Moments of a positive wave function for a quartic-plus-sextic potential in three dimensions

(a) A particle in three dimensions has H = −∇² + V with V = r⁶/4 + r⁴/2 (ħ²/2m = 1). E₀ is its lowest energy. Enclose E₀ by the method of Handy and Bessis, with no trial state.
(b) E₀ is its lowest energy with angular momentum ℓ = 1. The rest is as in (a).
(c) E₀ is its lowest energy with angular momentum ℓ = 2. The rest is as in (a).

Bounds are rounded outwards (lower ones down, upper ones up). Gaps and percentages come from the rounded numbers as printed.

(a) The ground state has no node, so work among radial states. Here ∇²ψ = ψ″ + 2ψ′/r, with weight r².

The lowest eigenfunction ψ is positive, so μₙ = (r²ⁿ e^(−r⁴/8 − r²/4), ψ) are moments of a positive measure; set μ₀ = 1. Moving H onto the test function gives Eμₙ = (H(r²ⁿ e^(−r⁴/8 − r²/4)), ψ), which fixes each next moment.

Eμ₀ = 3μ₀/2 + 9μ₁/4 gives μ₁ = (4E − 6)/9. Now μ₁ ≥ 0, that is E ≥ 1.5.

Eμ₁ = −6μ₀ + 7μ₁/2 + 17μ₂/4 gives μ₂ = (16E² − 80E + 300)/153. By Cauchy–Schwarz, μ₀μ₂ − μ₁² ≥ 0, that is −16E² + 12E + 261 ≥ 0. Its real zeros are near −3.68 and 4.4312. It is negative for E ≥ 4.44, so E₀ < 4.44.

Eμ₂ = −20μ₁ + 11μ₂/2 + 25μ₃/4 gives μ₃ = (64E³ − 672E² + 8400E − 14760)/3825. By Cauchy–Schwarz, μ₁μ₃ − μ₂² ≥ 0, that is −64E⁴ + 368E³ + 7492E² − 20640E − 23265 ≥ 0. Its real zeros are near −9.58, −0.867, 3.4278 and 12.8. It is negative on [1.5, 3.42], so E₀ > 3.42.

So 3.42 ≤ E₀ ≤ 4.44, a gap of 27% of the zero-point energy. Numerically (uncertified) E₀ ≈ 3.735. On the same scale the lower bounds 1.50 and 3.42 miss it by 60% and 8.4%, and the upper by 19%.

(b) Writing ψ = rYf(r), with Y a spherical harmonic, makes f a radial function in 5 dimensions, with ∇²f = f″ + 4f′/r and weight r⁴.

The lowest eigenfunction f is positive, so μₙ = (r²ⁿ e^(−r⁴/8 − r²/4), f) are moments of a positive measure; set μ₀ = 1. Moving H onto the test function gives Eμₙ = (H(r²ⁿ e^(−r⁴/8 − r²/4)), f), which fixes each next moment.

Eμ₀ = 5μ₀/2 + 13μ₁/4 gives μ₁ = (4E − 10)/13. Now μ₁ ≥ 0, that is E ≥ 2.5.

Eμ₁ = −10μ₀ + 9μ₁/2 + 21μ₂/4 gives μ₂ = (16E² − 112E + 700)/273. By Cauchy–Schwarz, μ₀μ₂ − μ₁² ≥ 0, that is −16E² + 28E + 875 ≥ 0. Its real zeros are near −6.57 and 8.322. It is negative for E ≥ 8.4, so E₀ < 8.4.

Eμ₂ = −28μ₁ + 13μ₂/2 + 29μ₃/4 gives μ₃ = (64E³ − 864E² + 15120E − 41720)/7917. By Cauchy–Schwarz, μ₁μ₃ − μ₂² ≥ 0, that is −64E⁴ + 560E³ + 13692E² − 66640E − 170275 ≥ 0. Its real zeros are near −12.9, −1.89, 6.3684 and 17.2. It is negative on [2.5, 6.36], so E₀ > 6.36.

So 6.36 ≤ E₀ ≤ 8.40, a gap of 29% of the height above the bottom of the well. Numerically (uncertified) E₀ ≈ 7.151. On the same scale the lower bounds 2.50 and 6.36 miss it by 65% and 11%, and the upper by 17%.

(c) Writing ψ = r²Yf(r), with Y a spherical harmonic, makes f a radial function in 7 dimensions, with ∇²f = f″ + 6f′/r and weight r⁶.

Eμ₀ = 7μ₀/2 + 17μ₁/4 gives μ₁ = (4E − 14)/17. Now μ₁ ≥ 0, that is E ≥ 3.5.

Eμ₁ = −14μ₀ + 11μ₁/2 + 25μ₂/4 gives μ₂ = (16E² − 144E + 1260)/425. By Cauchy–Schwarz, μ₀μ₂ − μ₁² ≥ 0, that is −16E² + 44E + 2065 ≥ 0. Its real zeros are near −10.1 and 12.818. It is negative for E ≥ 12.9, so E₀ < 12.9.

Eμ₂ = −36μ₁ + 15μ₂/2 + 33μ₃/4 gives μ₃ = (64E³ − 1056E² + 23760E − 88200)/14025. By Cauchy–Schwarz, μ₁μ₃ − μ₂² ≥ 0, that is −64E⁴ + 752E³ + 22836E² − 161280E − 672525 ≥ 0. Its real zeros are near −16.6, −3.03, 9.579 and 21.8. It is negative on [3.5, 9.5], so E₀ > 9.5.

So 9.5 ≤ E₀ ≤ 12.9, a gap of 31% of the height above the bottom of the well. Numerically (uncertified) E₀ ≈ 11.12. On the same scale the lower bounds 3.5 and 9.5 miss it by 69% and 15%, and the upper by 16%.